A pseudospin-9/2 Bose gas with collision energies 5, 0, 5, 6, 1: bounds for all particle numbers

N bosons share the 10 states of a pseudospin f = 9/2, such as the lowest Landau level of a sphere with 9 vortices. With n_F the number of pairs of total spin F = 1, 3, 5, 7, 9,
H = 5 n₁ + 5 n₅ + 6 n₇ + n₉.
Bound the ground-state energy E_N for every N, and the energy per pair e = lim 2E_N/N².

After allowing for any numerical error, bounds are rounded outwards (lower ones down, upper ones up), and the certificate's constant and x_F terms down. Gaps and percentages come from the printed numbers.

The energy per pair is linear in the fractions x_F of pairs with each F, and any condensate bounds it from above. In one Zeeman state the x_F are squared Clebsch–Gordan coefficients, and the energies are about 1 for |9/2⟩, 3.353 for |7/2⟩, 3.559 for |5/2⟩, 2.521 for |3/2⟩ and 3.041 for |1/2⟩. The lowest has x = (0, 0, 0, 0, 1). Among all superpositions of two Zeeman states, the following have the two lowest interior minima. The state √p |5/2⟩ + √(1 − p) |1/2⟩ has at most (3933/1105) p² + 3.04141 (1 − p)² + 2.01289 p(1 − p), which is at most 2.1388 at p = 0.444. The state √p |3/2⟩ + √(1 − p) |−1/2⟩ has at most 2.52146 p² + 3.04141 (1 − p)² + (2956/663) p(1 − p), which is at most 2.4442 at p = 0.735. A search over all 10 amplitudes finds nothing below the best of these, so e ≤ 1.0000, with x ≈ (0, 0, 0, 0, 1.000).

For k = 1, …, 9, the rank-k multipole's square, N + 2 Σ R_k(F) n_F with the 6j symbol R_k(F) = 10{9/2 9/2 F; 9/2 9/2 k}, isn't negative. So G_k = Σ R_k(F) x_F ≥ −1/(N − 1), which tends to 0. Minimizing over the x_F under such conditions bounds e from below. Start from e ≥ 0 at x₃ = 1, and each time impose the violated one that gains most. Bounds come from the unrounded minima.
1. G₇ = (5746 x₁ − 11424 x₃ + 19176 x₅ + 4603 x₇ + 81 x₉)/43758 is −0.261 there. Imposing G₇ ≥ 0 gives e ≥ 0.9929, at x₃ ≈ 0.007 and x₉ ≈ 0.993. In its place, G₆ (which was −0.19) would give 0.9467, G₄ (which was −0.40) would give 0.7626 and G₁ (which was −0.76) would give 0.4807.
All 9 now hold. As Σ x_F = 1,
5 x₁ + 5 x₅ + 6 x₇ + x₉ ≥ 0.99295 + 3.8034 G₇ + 3.50761 x₁ + 2.34029 x₅ + 4.60696 x₇,
so for every N, 0.99295 N(N − 1) − 3.8034 N ≤ 2E_N ≤ N(N − 1). This certificate is rounded.

Unrounded, the best condensate has, for k ≤ 8, G₁ ≈ 0.82, G₂ ≈ 0.55, G₃ ≈ 0.29, G₄ ≈ 0.13, G₅ ≈ 0.042, G₆ ≈ 0.010, G₇ ≈ 0.0019, G₈ ≈ 0.00021. Its excess of 0.00705 over 0.99295 comes from the certificate's terms (multiplier times value in the unrounded state), led by 3.8034·0.00185 for G₇ (100%).

Any q of the bosons have at least the q-particle ground energy, so that energy per pair also bounds e. It can be taken for the plain H, or after subtracting the best multiples of the G_k.
q | levels | e ≥, plain | e ≥, with G_k | gap | time
2 | 5 | 0.0000 | 0.9929 | 0.31% | <1 ms
3 | 15 | 0.9999 | 0.9999 | 0.0044% | 30 ms
4 | 43 | 0.9999 | 0.9999 | 0.0044% | 50 ms
6 | 227 | 0.9999 | 0.9999 | 0.0044% | 90 ms
8 | 910 | 0.9999 | 0.9999 | 0.0044% | 0.9 s
Gaps are shares of 179/55 − 1.0000, the gain over the mean pair energy. So 0.9999 ≤ e ≤ 1.0000, with the lower bound from the row q = 3, whose own certificate isn't printed.

At finite N, the bounds on E_N are:
N | ≥ (same certificate) | ≥ (linear program at this N) | ≤ (diagonalization) | ≤ (condensate)
5 | 0.4 | 3.2 | 10.0 | 10.0
6 | 3.4 | 5.7 | 15.0 | 15.0
8 | 12.5 | 13.8 | 28.0 | 28.0
9 | 18.6 | 18.9 | 36.0 | 36.0
12 | 42.7 | 42.7 | 66.0 | 66.0